One electron on the bare nuclei of C₃H₈ClN (SMILES CNCCCl)

The 13 nuclei of C₃H₈ClN are fixed by this idealized Z-matrix, in bohr and degrees:
C1
N2 C1 2.75
C3 N2 2.8 C1 111
C4 C3 2.9 N2 111 C1 −175
Cl5 C4 3.35 C3 111 N2 180
H6 C1 2.05 N2 111 C3 60
H7 C1 2.05 N2 112 C3 −60
H8 C1 2.05 N2 109 C3 180
H9 N2 1.95 C1 109 H6 180
H10 C3 2.05 N2 110 C1 60
H11 C3 2.05 N2 110 C1 −55
H12 C4 2.05 C3 111 N2 −60
H13 C4 2.05 C3 111 N2 60
One nonrelativistic electron in ℝ³ has H = −½Δ − Σ Zᵢ/rᵢ in atomic units. We enclose the deepest levels of this ion, C₃H₈ClN⁴⁹⁺.

Bounds are rounded outwards (lower ones down, upper ones up). Percentages come from the printed numbers.

Near a nucleus Z, the other 12 attract by Φ + U₁ + U₂ + …, where the multipole Uₗ has the angular mean square (Mₗrˡ)²/(2l+1), so M₁ is the field. Its 1s level should be near e = −Z²/2 − Φ. Distances are shown rounded, but all sums use them unrounded.
Cl5: Φ = 6/9.73 + 7/7.68 + 6/5.16 + 6/3.35 + 1/9.93 + 1/10.0 + 1/11.5 + 1/8.23 + 1/5.53 + 1/5.46 + 2×1/4.43 ≈ 5.707, so e ≈ −150.207. The fields, 0.53 from C4, 0.23 from C3, 0.12 from N2, 0.063 from C1 and 8 more, combine to M₁ = 1.09; M₂ = 0.229 and M₃ = 0.054.

Cutting space into disjoint balls and their exterior, with Neumann conditions, lowers every level. For a nucleus alone in a ball of radius d, the slopes of hydrogen's regular s and p solutions at Zd give floors, in units of Z²: Cl (d = 0.9) has its first two levels above −0.501×289 and −0.126×289; N (d = 0.7) has no level under −0.508×49; C (d = 0.7) has no level under −0.522×36; H (d = 0.6) has no level under −2.557. In Cl5's ball the others attract by at most Σ Z/(distance − 0.9) ≈ 6/8.83 + 7/6.78 + 6/4.26 + 6/2.45 + 1/9.03 + 1/9.14 + 1/10.6 + 1/7.33 + 1/4.63 + 1/4.56 + 2×1/3.53, which rounds up to 7.1. The exterior's potential is harmonic, so it is lowest on some ball's surface. For each ball, here are that attraction, the floors under its first two levels, and the floor under the potential on its surface.
ball | others | first | second | surface
C1 | 11.1 | −29.9 | – | −19.7
N2 | 12.5 | −37.4 | – | −22.5
C3 | 14.5 | −33.3 | – | −23.1
C4 | 14.6 | −33.4 | – | −23.2
Cl5 | 7.1 | −151.9 | −43.6 | −26.0
H11 (the worst H) | 14.5 | −17.1 | – | −16.2
So at most one level lies under ρ = −43.6, set by Cl5's second level, and the ground energy is at least −151.9, against −1250 for the united atom. The balls tried give no ρ a full hartree above the 1s levels of C and N, so those aren't enclosed.

With that count, Temple's lower bound lies about σ²/(−43.6 − e) under the energy of a trial function with variance σ². A plain 1s has σ² ≈ M₁²/Z² + 9M₂²/2Z⁴ + 45M₃²/Z⁶. The factor 1 + Σ Uₗ(1/(lZ²) + r/((l+1)Z)), over l ≤ L, cancels those multipoles and gains about 9M₁²/4Z⁴ + 15M₂²/2Z⁶ + 525M₃²/8Z⁸.
Cl5: σ² ≈ 1.09²/289 + 0.229²/18560 + 0.054²/536390 ≈ 0.0041, and with every remainder bounded it is at most 0.0042, costing 0.0042/107 = 3.9×10⁻⁵. Polarizing gains 3.2×10⁻⁵ + 1.6×10⁻⁸ + 2.7×10⁻¹¹, and leaves σ² ≤ 3.1×10⁻⁶, 1.4×10⁻⁸, 7.4×10⁻⁹ for L = 1, 2, 3.

Temple's and Ritz's bounds take 0.1 s of interval arithmetic. The table has the level's enclosure without polarization, its widths before rounding as L grows, and the best enclosure.
level | near | L=0 | widths at L=1, 2, 3 | best | width/Φ
1 | Cl5 | [−150.206668, −150.206628] | 3×10⁻⁸, 1×10⁻¹⁰, 7×10⁻¹¹ | [−150.206660440, −150.206660439] | 2×10⁻⁸%

To more digits Cl5's e is in [−150.2066286, −150.2066285], so level 1 lies between 3.18×10⁻⁵ and 3.20×10⁻⁵ below it. The balls' −151.9 was 1.1% too low.